Overlapping pair projectors on a graph of six sites and eight bonds

Each site has d states, and Pᵢⱼ projects two sites on the pair state (i,j) = Σₖ|kk⟩/√d. Enclose the lowest eigenvalue E₀ of
  (a) H = −P₁₂ − 2P₂₃ − 2P₂₄ − P₃₄ − P₃₅ − P₃₆ − P₄₅ − P₄₆, with d = 3
  (b) H = −2P₁₂ − 3P₂₃ − 3P₂₄ − 4P₃₄ − 3P₃₅ − 3P₃₆ − 3P₄₅ − 3P₄₆, with d = 4
  (c) H = −P₁₂ − 2P₂₃ − 2P₂₄ − 2P₃₄ − 2P₃₅ − 2P₃₆ − 2P₄₅ − 2P₄₆, with d = 3

Bounds, including intermediate ones, are rounded outwards (lower ones down, upper ones up). Percentages come from the rounded numbers as printed.

(a) Giving each term its own lowest eigenvalue, E₀ ≥ −10. Two projectors that share a site obey PP′P = P/d², so their ranges overlap by 1/d. Divide each bond's coupling into weights w for its two ends. Around one site, Σ wP is then at most the top eigenvalue of the Gram matrix with diagonal w and other entries √(ww′)/d. That matrix is diagonal plus rank one, so a number λ, no less than any w, is at least that eigenvalue if Σ w/(dλ − (d − 1)w) ≤ 1. Split −H into the left sides of
  P₁₂ + P₂₃ + P₂₄ ≤ 5/3, as 1/3 + 1/3 + 1/3 = 1
  P₂₃ + (1/2)P₃₄ + P₃₅ + P₃₆ ≤ 1.8, as 1/3.4 + 0.5/4.4 + 1/3.4 + 1/3.4 ≤ 0.9960
  P₂₄ + (1/2)P₃₄ + P₄₅ + P₄₆ ≤ 1.8, as 1/3.4 + 0.5/4.4 + 1/3.4 + 1/3.4 ≤ 0.9960
So E₀ ≥ −79/15 ≥ −5.2667.

For an upper bound, take a + b + c with a = (1,2)(3,5)(4,6), b = (1,5)(2,4)(3,6), c = (1,6)(2,3)(4,5). Two such products, drawn together, form loops, and overlap by d^(loops − pairs). Pᵢⱼ multiplies that by 1 if i and j are an odd number of steps apart on a loop, by 1/d if an even number, and by 1/d² if on different loops. So
  ⟨a|H|a⟩ = −(3 + 7/9) = −34/9
  ⟨a|b⟩ = 1/9, ⟨a|H|b⟩ = −(1/9)(9 + 1/3) = −28/27
  ⟨a|c⟩ = 1/9, ⟨a|H|c⟩ = −(1/9)(9 + 1/3) = −28/27
  ⟨b|H|b⟩ = −(3 + 7/9) = −34/9
  ⟨b|c⟩ = 1/9, ⟨b|H|c⟩ = −(1/9)(9 + 1/3) = −28/27
  ⟨c|H|c⟩ = −(3 + 7/9) = −34/9
and ⟨H⟩ = [−34/9 + 2·(−28/27) + 2·(−28/27) − 34/9 + 2·(−28/27) − 34/9]/[1 + 2·(1/9) + 2·(1/9) + 1 + 2·(1/9) + 1] = −158/33 ≤ −4.7878.

Hence −5.2667 ≤ E₀ ≤ −4.7878, a gap of 13% of the trial energy's depth below the spectrum's mean (at −10/9). Numerically (uncertified) E₀ ≈ −5.2090, so the upper bound has 88% of the slack.

(b) Term by term, E₀ ≥ −24. Split −H into the left sides of
  2P₁₂ + P₂₃ + P₂₄ ≤ 2.25, as 2/3 + 1/6 + 1/6 = 1
  2P₂₃ + 2P₃₄ + 3P₃₅ + 3P₃₆ ≤ 4.5, as 2/12 + 2/12 + 3/9 + 3/9 = 1
  2P₂₄ + 2P₃₄ + 3P₄₅ + 3P₄₆ ≤ 4.5, as 2/12 + 2/12 + 3/9 + 3/9 = 1
So E₀ ≥ −45/4 = −11.25.

For an upper bound, take 2a + 2b + c with a = (1,2)(3,5)(4,6), b = (1,2)(3,6)(4,5), c = (1,2)(3,4)(5,6). So
  ⟨a|H|a⟩ = −(8 + 16/16) = −9
  ⟨a|b⟩ = 1/4, ⟨a|H|b⟩ = −(1/4)(14 + 4/4 + 6/16) = −123/32
  ⟨a|c⟩ = 1/4, ⟨a|H|c⟩ = −(1/4)(12 + 6/4 + 6/16) = −111/32
  ⟨b|H|b⟩ = −(8 + 16/16) = −9
  ⟨b|c⟩ = 1/4, ⟨b|H|c⟩ = −(1/4)(12 + 6/4 + 6/16) = −111/32
  ⟨c|H|c⟩ = −(6 + 18/16) = −57/8
and ⟨H⟩ = [4·(−9) + 8·(−123/32) + 4·(−111/32) + 4·(−9) + 4·(−111/32) − 57/8]/[4 + 8·(1/4) + 4·(1/4) + 4 + 4·(1/4) + 1] = −1101/104 ≤ −10.5865.

Hence −11.25 ≤ E₀ ≤ −10.5865, a gap of 7.3% of the trial energy's depth below the spectrum's mean (at −3/2). Numerically E₀ ≈ −11.0569, so the upper bound has 71% of the slack.

(c) Term by term, E₀ ≥ −15. Split −H into the left sides of
  P₁₂ + (1/2)P₂₃ + (1/2)P₂₄ ≤ 1.21, as 1/1.63 + 0.5/2.63 + 0.5/2.63 ≤ 0.9938
  (3/2)P₂₃ + P₃₄ + 2P₃₅ + 2P₃₆ ≤ 3.35, as 1.5/7.05 + 1/8.05 + 2/6.05 + 2/6.05 ≤ 0.9982
  (3/2)P₂₄ + P₃₄ + 2P₄₅ + 2P₄₆ ≤ 3.35, as 1.5/7.05 + 1/8.05 + 2/6.05 + 2/6.05 ≤ 0.9982
So E₀ ≥ −7.91.

For an upper bound, take 2a + 2b + c with a = (1,2)(3,5)(4,6), b = (1,2)(3,6)(4,5), c = (1,5)(2,3)(4,6). So
  ⟨a|H|a⟩ = −(5 + 10/9) = −55/9
  ⟨a|b⟩ = 1/3, ⟨a|H|b⟩ = −(1/3)(9 + 2/3 + 4/9) = −91/27
  ⟨a|c⟩ = 1/3, ⟨a|H|c⟩ = −(1/3)(7 + 8/9) = −71/27
  ⟨b|H|b⟩ = −(5 + 10/9) = −55/9
  ⟨b|c⟩ = 1/9, ⟨b|H|c⟩ = −(1/9)(13 + 2/3) = −41/27
  ⟨c|H|c⟩ = −(4 + 11/9) = −47/9
and ⟨H⟩ = [4·(−55/9) + 8·(−91/27) + 4·(−71/27) + 4·(−55/9) + 4·(−41/27) − 47/9]/[4 + 8·(1/3) + 4·(1/3) + 4 + 4·(1/9) + 1] = −879/121 ≤ −7.2644.

Hence −7.91 ≤ E₀ ≤ −7.2644, a gap of 12% of the trial energy's depth below the spectrum's mean (at −5/3). Numerically E₀ ≈ −7.7829, so the upper bound has 80% of the slack.